Lehmann's bounds on three ¹Σ⁺ levels of Be₂H⁷⁺ (line, R = 1.5 bohr)

Two electrons move in the continuum around fixed nuclei: Be(1), Be(2) and H lie on a line in that order, with spacing R, where R = 1.5. In atomic units Ĥ = h₁ + h₂ + 1/r₁₂, with h = −∇²/2 − 4/r_Be(1) − 4/r_Be(2) − 1/r_H. Energies omit the nuclear repulsion, 4/1.5 + 16/1.5 + 4/3 ≈ 14.667. The point group is C∞v, of whose rotations about the z axis only multiples of 45° are used to sort the states. In the sector ¹Σ⁺ (totally symmetric), the levels are E₀ ≤ E₁ ≤ …, with each multiplet counted once. Enclose the lowest few together.

Energy bounds are rounded outwards (lower ones and ρ down, upper ones up), and certified gaps are rounded up. Heights above E₀ and their percentages come from the printed bounds.

The states of h below −2.54 are counted by the eigenvalues above 1 of its Birman–Schwinger kernel. Expanding that in 1518 Sturmians, with a bound on the rest, shows that eigenvalue number 19 is at most 0.963, so there are only 18: 8×σ + 4×π + δ. Gaussian orbitals |i⟩ approximate those, and 2×π + 4×σ more allow for correlation. Bounds on their residuals prove h ≥ Σ eᵢ|i⟩⟨i| − 2.54(1 − P), where P projects on all 26. These are the main ones used below, with their radius about the centre of charge, their mean inverse distance from each kind of centre (which shows where they sit) and their e:

orbital | √⟨r²⟩ | ⟨1/r_Be(1)⟩ | ⟨1/r_Be(2)⟩ | ⟨1/r_H⟩ | e
1σ | 0.713 | 1.16 | 3.43 | 0.60 | −11.417
2σ | 1.02 | 3.50 | 1.25 | 0.39 | −10.961
3σ | 1.00 | 1.21 | 1.24 | 0.53 | −5.490
4σ | 1.6 | 0.50 | 1.13 | 0.99 | −4.721

Without repulsion a configuration has its bare energy, the sum of its e. A state with an electron outside P is only known to lie above −11.417 − 2.54 = −13.957, a ceiling on every bound from these orbitals. Bazley's projection restores part of the repulsion: by Cauchy–Schwarz, 1/r₁₂ is at least the operator that is (Q r₁₂ Q)⁻¹ on a set Q of configurations and 0 elsewhere, so that replacement lowers every level.

Alone in Q, a configuration is lifted by 1/⟨r₁₂⟩, which is less than its true ⟨1/r₁₂⟩, while the others stay at their bare energies. The lowest few are:

sector | configuration | bare | ⟨r₁₂⟩ | bare + 1/⟨r₁₂⟩ | ⟨1/r₁₂⟩
¹Σ⁺ | (1σ)² | −11.417 − 11.417 = −22.834 | 0.7996 | −21.58 | 2.00
¹Σ⁺ | 1σ 2σ | −11.417 − 10.961 = −22.378 | 1.006 | −21.38 | 1.66
¹Σ⁺ | (2σ)² | −10.961 − 10.961 = −21.922 | 0.8214 | −20.70 | 2.04
¹Σ⁺ | 1σ 3σ | −11.417 − 5.490 = −16.907 | 1.113 | −16.01 | 1.26
¹Σ⁺ | 2σ 3σ | −10.961 − 5.490 = −16.451 | 1.178 | −15.60 | 1.20
¹Σ⁺ | 1σ 4σ | −11.417 − 4.721 = −16.138 | 1.477 | −15.46 | 0.965
¹Σ⁺ | 2σ 4σ | −10.961 − 4.721 = −15.682 | 2.144 | −15.22 | 0.592

That projection supplies a ρ ≤ Eₙ. Take the lowest n Ritz functions ψ of K correlated Gaussians, with upper bounds λ and residuals r = (Ĥ − λ)ψ. If their matrix of (Ĥ − x)(Ĥ − ρ) has k negative eigenvalues, then at least k levels lie between x and ρ, so Eₙ₋ₖ > x. That is Lehmann's bound. Even with half its kinetic energy, h is certified to stay above −23. So with T the electrons' kinetic energy and any s > 0, Ĥ + c ≥ (T + s)/2 for c = 46 + s/2. Dividing the product by Ĥ + c gives a weighted bound, in which (ρ + c)μ takes the place of ‖r‖² when x is near λ, for a certified μ ≥ 2⟨r|(T + s)⁻¹|r⟩. For comparison, "one by one" estimates the gap from applying that to single functions from the top down, each taking as its ρ the better of the result for the level above and Bazley's bound on it.

¹Σ⁺ has 12·13/2 (σ⊗σ) + 6·7/2 (π⊗π) + 1·2/2 (δ⊗δ) = 100 configurations. With Q made from the lowest orbitals:

orbitals | size of Q | E₀ ≥ | E₁ ≥ | E₂ ≥ | E₃ ≥
1 | 1 | −22.378 | −21.922 | −21.584 | −16.907
2 | 3 | −21.810 | −20.811 | −20.210 | −16.907
3 | 6 | −21.804 | −20.777 | −20.165 | −16.138
5 | 7 | −21.802 | −20.775 | −20.163 | −16.138
8 | 13 | −21.798 | −20.727 | −20.154 | −15.953
12 | 25 | −21.792 | −20.721 | −20.112 | −15.937
18 | 47 | −21.790 | −20.697 | −20.106 | −15.904
22 | 71 | −21.782 | −20.672 | −19.996 | −15.873
26 | 100 | −21.771 | −20.516 | −19.918 | −15.815

Take n = 3, ρ = −15.815, s = 10 and c = 51. In brackets is each Ritz value's gap to its weighted lower bound, with both rounded outwards:

K | λ₀ | λ₁ | λ₂ | seconds
12 | −21.642 (1.326) | −20.158 (2.009) | −19.539 (2.335) | 0.2
24 | −21.705 (0.567) | −20.278 (0.365) | −19.663 (0.424) | 0.5
48 | −21.747 (0.060) | −20.296 (0.057) | −19.681 (0.066) | 1.2
96 | −21.7515 (0.0048) | −20.2995 (0.0047) | −19.6839 (0.0088) | 4.3
192 | −21.75186 (0.00039) | −20.29977 (0.00054) | −19.68435 (0.00052) | 15
384 | −21.751889 (0.000035) | −20.299799 (0.000062) | −19.684371 (0.000078) | 65

At K = 384, the certified gaps compare with the estimates from the matrix's diagonal alone:

level | ‖r‖²/(ρ − λ) | unweighted gap | μ(ρ + c)/(ρ − λ) | weighted gap | one by one
E₀ | 1.65/5.936889 ≈ 0.28 | 0.28 | 5.62×10⁻⁶·35.185/5.936889 ≈ 3.3×10⁻⁵ | 0.000035 | 0.00012
E₁ | 1.38/4.484799 ≈ 0.31 | 0.31 | 7.77×10⁻⁶·35.185/4.484799 ≈ 6.1×10⁻⁵ | 0.000062 | 0.00040
E₂ | 1.27/3.869371 ≈ 0.33 | 0.33 | 8.45×10⁻⁶·35.185/3.869371 ≈ 7.7×10⁻⁵ | 0.000078 | 7.7×10⁻⁵

level | leading configurations (uncertified) | best enclosure | height above E₀
E₀ | (1σ)² 44%, 1σ 2σ 41% | [−21.751924, −21.751889] | —
E₁ | (1σ)² 52%, 1σ 2σ 42% | [−20.299861, −20.299799] | [1.452028, 1.452125] (±0.0033%)
E₂ | (2σ)² 81%, 1σ 2σ 15% | [−19.684449, −19.684371] | [2.067440, 2.067553] (±0.0027%)